Electrons at fillings 1/5, 3/8 and 3/5 of the n = 1 Landau level, with Rytova–Keldysh screening

Spin-polarized electrons on the infinite plane are confined to the n = 1 Landau level, with ν particles per flux quantum. Lengths are in magnetic lengths ℓ, and energies in e²/ℓ. The sheet is polarizable, with screening length 3. The pair potential is v(r) = ∫₀^∞ exp(−z) dz/√(r² + 9z²), with transform v̂(k) = 2π/(k(1 + 3k)). The level's form factor is F = 1 − (1/2)x, with x = k². We bound ε, the least interaction energy per particle less the uniform mean field, in this projected model.

Bounds are rounded outwards: lower ones and their terms down, and upper ones (the trial states' energies) up. Gaps and percentages come from the printed numbers.

The guiding centres Rⱼ have a structure factor s = ⟨|Σⱼ exp(ik·Rⱼ)|²⟩/N ≥ 0, averaged over angles and without the mean density's peak. Write x = k² and [f] = ∫s f exp(−x/2) dx. A particle has on average aₘ = 2ν − 2(−1)ᵐ + [Lₘ] ≥ 0 partners of relative angular momentum m, with Laguerre's Lₘ(x). The statistics make aₘ = 0 for even m. Pairs of holes can't be negative in number either, so aₘ ≥ 8 − 4/ν for odd m. With U = (1 − (1/2)x)² v̂/(4π), ε = ε₀ + [U]/2, where ε₀ = −½∫U exp(−x/2) dx = −0.19013, rounded down. Since s ≥ 0, any W ≤ U has [W] ≤ [U]. A certificate is a W whose moment the constraints bound from below. Interval arithmetic proves each inequality for all x > 0.

Those are the pair constraints. For three-fermion operators O, ⟨O†O + OO†⟩ ≥ 0 gives matrix conditions on the same unknowns. T2 is for a pair with odd m and a hole with angular momentum j about it, up to some m + j. Its diagonal is aₘ/4 + [ψ] ≥ 1, where ψ = 2(i!/(i + l)!) xˡ Lᵢ⁽ˡ⁾(x)² exp(−x/2), i = min(m, j) and l = |m − j|. T1 is for three particles, up to some total angular momentum, and starts with 3a₁ + a₃ ≥ 16 − 16/(3ν).

ν = 1/5.
W = 0.0449L₀ + 0.021L₁ + 0.0242L₂ + 0.01L₃ + 0.0036L₄ + 0.0011L₅ = 0.1048 − 0.1193x + 0.0868x²/2 − 0.0354x³/6 + 0.0091x⁴/24 − 0.0011x⁵/120 ≤ U

x | 0.5 | 1 | 1.5 | 2 | 4 | 5.7 | 10 | 13.8
U | 0.1274 | 0.0312 | 0.0055 | 0 | 0.0357 | 0.0878 | 0.2412 | 0.3858
W | 0.0553 | 0.0234 | 0.0054 | −0.0016 | 0.0321 | 0.0873 | 0.2268 | 0.3815

So [W] = 0.0812 − 0.2096ν + 0.021a₁ + 0.01a₃ + 0.0011a₅, and ε ≥ −0.19013 + 0.01964 = −0.17049.

ν = 3/8. Use T2 for m = 1 and j = 2, with ψ = x(2 − x)² exp(−x/2). The optimum with pair constraints alone violates it, with a₁/4 + [ψ] = 0.735.
W = 0.0105L₀ + 0.002005L₁ + 0.00823L₂ + 0.00094L₃ + 0.00802ψ = 0.021675 − 0.021285x + 0.01105x²/2 − 0.00094x³/6 + 0.00802ψ ≤ U

x | 0.5 | 1 | 1.9 | 4 | 6.9 | 10 | 13.5
U | 0.1274 | 0.0312 | 0.0002 | 0.0357 | 0.1287 | 0.2412 | 0.3742
W | 0.0194 | 0.0106 | 0.0002 | 0.0323 | 0.1286 | 0.2392 | 0.3726

So [W] = 0.03959 − 0.04335ν + 0.00094a₃ + 0.00802(a₁/4 + [ψ] − 1), and ε ≥ −0.19013 + 0.01166 = −0.17847.

ν = 3/5. Use T2 for m = 1 and j = 2, with ψ = x(2 − x)² exp(−x/2). The optimum with pair constraints alone violates it, with a₁/4 + [ψ] = 0.808.
W = 0.01098L₀ + 0.00246L₁ + 0.0083L₂ + 0.00094L₃ + 0.00828ψ = 0.02268 − 0.02188x + 0.01112x²/2 − 0.00094x³/6 + 0.00828ψ ≤ U

x | 0.5 | 1 | 1.9 | 4 | 6.8 | 10 | 13.7
U | 0.1274 | 0.0312 | 0.0002 | 0.0357 | 0.1252 | 0.2412 | 0.3819
W | 0.0204 | 0.0112 | 0.0002 | 0.0320 | 0.1250 | 0.2389 | 0.3801

So [W] ≥ 0.01482 + 0.00081(a₃ − 4/3) + 0.00828(a₁/4 + [ψ] − 1) + 0.00013(3a₁ + a₃ − 64/9), and ε ≥ −0.19013 + 0.00741 = −0.18272.

Upper bounds come from Hartree–Fock states. Uniform occupation gives νε₀, and each density wave adds its direct energy less its exchange.

State | ν = 1/5 | ν = 3/8 | ν = 3/5
uniform occupation | −0.0380 | −0.0712 | −0.1140
stripes | −0.1427 (period 5.8) | −0.1596 (period 5.2) | −0.1708 (period 5.2)
triangular Wigner crystal | −0.1604 | −0.1647 | −0.1734 (of holes)
triangular crystal of 2-particle bubbles | −0.1410 | −0.1653 | −0.1743 (of holes)
triangular crystal of 3-particle bubbles | – | −0.1576 | −0.1704 (of holes)

Optimized lower bounds follow, first from the pair constraints up to a given m, and last with one group of them left out.

Constraints | ν = 1/5 | ν = 3/8 | ν = 3/5 | Time
s ≥ 0 alone | −0.1902 | −0.1902 | −0.1902 | –
m ≤ 1 | −0.1902 | −0.1902 | −0.1902 | 0.04 s
m ≤ 3 | −0.1739 | −0.1795 | −0.1835 | 0.05 s
m ≤ 5 | −0.1704 | −0.1794 | −0.1834 | 0.06 s
m ≤ 7 | −0.1698 | −0.1792 | −0.1833 | 0.08 s
m ≤ 11 | −0.1698 | −0.1792 | −0.1833 | 0.1 s
m ≤ 15 | −0.1697 | −0.1791 | −0.1833 | 0.2 s
m ≤ 19 | −0.1696 | −0.1791 | −0.1833 | 0.2 s
pairs and T1 to 15 | −0.1696 | −0.1789 | −0.1829 | 0.4 s
pairs and T2 to 4 | −0.1696 | −0.1785 | −0.1827 | 0.2 s
pairs and T2 to 10 | −0.1694 | −0.1766 | −0.1815 | 0.5 s
pairs and T1 to 15 and T2 to 16 | −0.1688 | −0.1753 | −0.1807 | 1.6 s
m ≤ 19 without the statistics' zeros | −0.1697 | −0.1792 | −0.1833 | –
m ≤ 19 without aₘ ≥ 0 | −0.1779 | −0.1806 | −0.1833 | –
m ≤ 19 without hole pairs | – | – | −0.1840 | –

With gaps relative to the best trial state's gain over uniform occupation:
At ν = 1/5, −0.1688 ≤ ε ≤ −0.1604 (6.9%); T1 and T2 close 8.7% of the gap that pairs leave.
At ν = 3/8, −0.1753 ≤ ε ≤ −0.1653 (11%); T1 and T2 close 28% of the gap that pairs leave.
At ν = 3/5, −0.1807 ≤ ε ≤ −0.1743 (11%); T1 and T2 close 29% of the gap that pairs leave.

The first amplitudes at the relaxations' optima are uncertified, and 0 means under 0.0005.

m | 1 | 3 | 5 | 7
pseudopotential Vₘ | 0.275 | 0.224 | 0.186 | 0.163
ν = 1/5: aₘ with pair constraints | 0 | 0 | 0 | 0.83
with T1 and T2 | 0 | 0 | 0.36 | 1.09
in the best trial state | 0.01 | 0.17 | 0.71 | 1.38
ν = 3/8: aₘ with pair constraints | 0.46 | 0 | 4.90 | 2.05
with T1 and T2 | 0.72 | 0.52 | 2.72 | 1.43
in the best trial state | 1.09 | 0.67 | 1.47 | 1.92
ν = 3/5: aₘ with pair constraints | 1.77 | 1.33 | 4.64 | 2.79
with T1 and T2 | 1.90 | 1.78 | 3.18 | 2.34
in the best trial state | 2.09 | 1.91 | 2.45 | 2.71